Eight pairs in 16 evenly spaced levels, with repulsive pairing

A grain has 16 twofold levels at ε₁, …, ε₁₆ = 0, 1, …, 15. With b_i† creating a pair in level i and n_i = b_i†b_i = 0 or 1, H = Σ 2ε_i n_i − Σ G_ij b_i†b_j, where G_ij = −3 for all i and j. Bound the lowest energy E of 16 electrons that are all paired (12,870 states).

After allowing for any numerical error, bounds are rounded outwards (lower ones down, upper ones up). Gaps come from the printed numbers.

The best single filling of eight levels gives E ≤ 56 + 24 = 80. Second-order perturbation theory lowers that by 3²/2 + 3²/4 + 3²/4 + 3²/6 + … (64 terms) ≈ 47.727, to 32.273, which the bounds below show to be under E. ⟨H⟩ is linear in the positive matrix P_ij = ⟨b_i†b_j⟩ of trace 8, and a single pair's energies are ≥ 0.45, 2.54, 4.60, 6.66, …, so E ≥ 8·0.45 = 3.60. Yang's cap of 8·9/16 = 9/2 on P's eigenvalues gives E ≥ (9/2)·0.45 + (7/2)·2.54 ≥ 10.91.

Projected BCS gives E ≤ 69.428 and diagonalization gives E ≤ 68.039, a gain of 11.961 on the single filling, and gaps are shares of that. Minimizing ⟨H⟩ under more and more conditions that every state obeys (⪰ 0 marks a Gram matrix) gives lower bounds:
(1) P ⪰ 0, ⟨n_i⟩ ≤ 1 and Σ⟨n_i⟩ = 8 (136 moments, 5 s): E ≥ 55.999, gap 101%. This optimum has |P(7,8)| = 0.33, above √((1 − ⟨n₇⟩)(1 − ⟨n₈⟩)) = √((1 − 1.00)(1 − 1.00)), which (2) forbids.
(2) Holes, ⟨b_i b_j†⟩ ⪰ 0 (136 moments, 50 ms): E ≥ 67.797, gap 2.0%.
(3) Positive density matrices for all 120 sets of two levels (256 moments, 0.4 s): E ≥ 67.797, no gain to these digits.
(4) ⟨n_i n_j⟩ ⪰ 0 and Σ_j ⟨n_i n_j⟩ = 8⟨n_i⟩ (256 moments, 0.4 s): E ≥ 67.812, gap 1.9%. This optimum violates (5), with the eigenvalue −0.041 at k = 8.
(5) The 32 matrices ⟨m b_i†b_j + (1 − m) b_j b_i†⟩ ⪰ 0, with m = n_k or 1 − n_k and i, j ≠ k (256 moments, 0.5 s): E ≥ 67.820, gap 1.8%.
(6) Both halves of (5) separately, with Σ_(k≠i,j) ⟨n_k b_i†b_j⟩ = 7 P_ij for i ≠ j (1,936 moments, 5 s): E ≥ 67.923, gap 0.97%.
At (5), dropping (2) gives 67.203, (3) gives 67.797 and (4) gives 67.797.

Some of the moments at some of these optima (uncertified), beside the trial states':
optimum | (1) | (2) | (4) | (6) | projected BCS | diagonalization
⟨n₁⟩ | 1.00 | 0.98 | 0.98 | 0.98 | 0.98 | 0.98
⟨n₅⟩ | 1.00 | 0.96 | 0.96 | 0.96 | 0.97 | 0.96
⟨n₆⟩ | 1.00 | 0.95 | 0.95 | 0.95 | 0.97 | 0.95
⟨n₇⟩ | 1.00 | 0.94 | 0.94 | 0.94 | 0.96 | 0.94
⟨n₈⟩ | 1.00 | 0.91 | 0.89 | 0.90 | 0.96 | 0.90
⟨n₉⟩ | 0.00 | 0.09 | 0.11 | 0.10 | 0.04 | 0.10
⟨n₁₀⟩ | 0.00 | 0.06 | 0.06 | 0.06 | 0.04 | 0.06
⟨n₁₁⟩ | 0.00 | 0.05 | 0.05 | 0.05 | 0.03 | 0.05
⟨n₁₂⟩ | 0.00 | 0.04 | 0.04 | 0.04 | 0.03 | 0.04
⟨n₁₆⟩ | 0.00 | 0.02 | 0.02 | 0.02 | 0.02 | 0.02
P(8,1) | −0.11 | 0.04 | 0.04 | 0.04 | 0.03 | 0.03
P(8,7) | −0.33 | 0.07 | 0.08 | 0.07 | 0.04 | 0.06
P(8,9) | 0.00 | −0.23 | −0.26 | −0.23 | −0.09 | −0.22
P(8,10) | 0.00 | −0.14 | −0.15 | −0.15 | −0.08 | −0.13
P(8,16) | 0.00 | −0.06 | −0.05 | −0.05 | −0.06 | −0.05
P's top eigenvalue | 1.33 | 1.58 | 1.57 | 1.55 | 1.35 | 1.52

In all, E is 67.923 to 68.039, with the lower bound from step (6), whose own certificate isn't printed. Other sectors are bounded by separate runs of step (6) and of the trial states. A single electron added to level 9 blocks it and brings ε = 8, for an energy of 77.348 to 77.444, while 8 pairs have 67.923 to 68.039 and 9 have 87.158 to 87.267. The first minus the mean of the other two, an odd–even difference, is −0.305 to −0.096, so this odd state lies below the paired states' mean.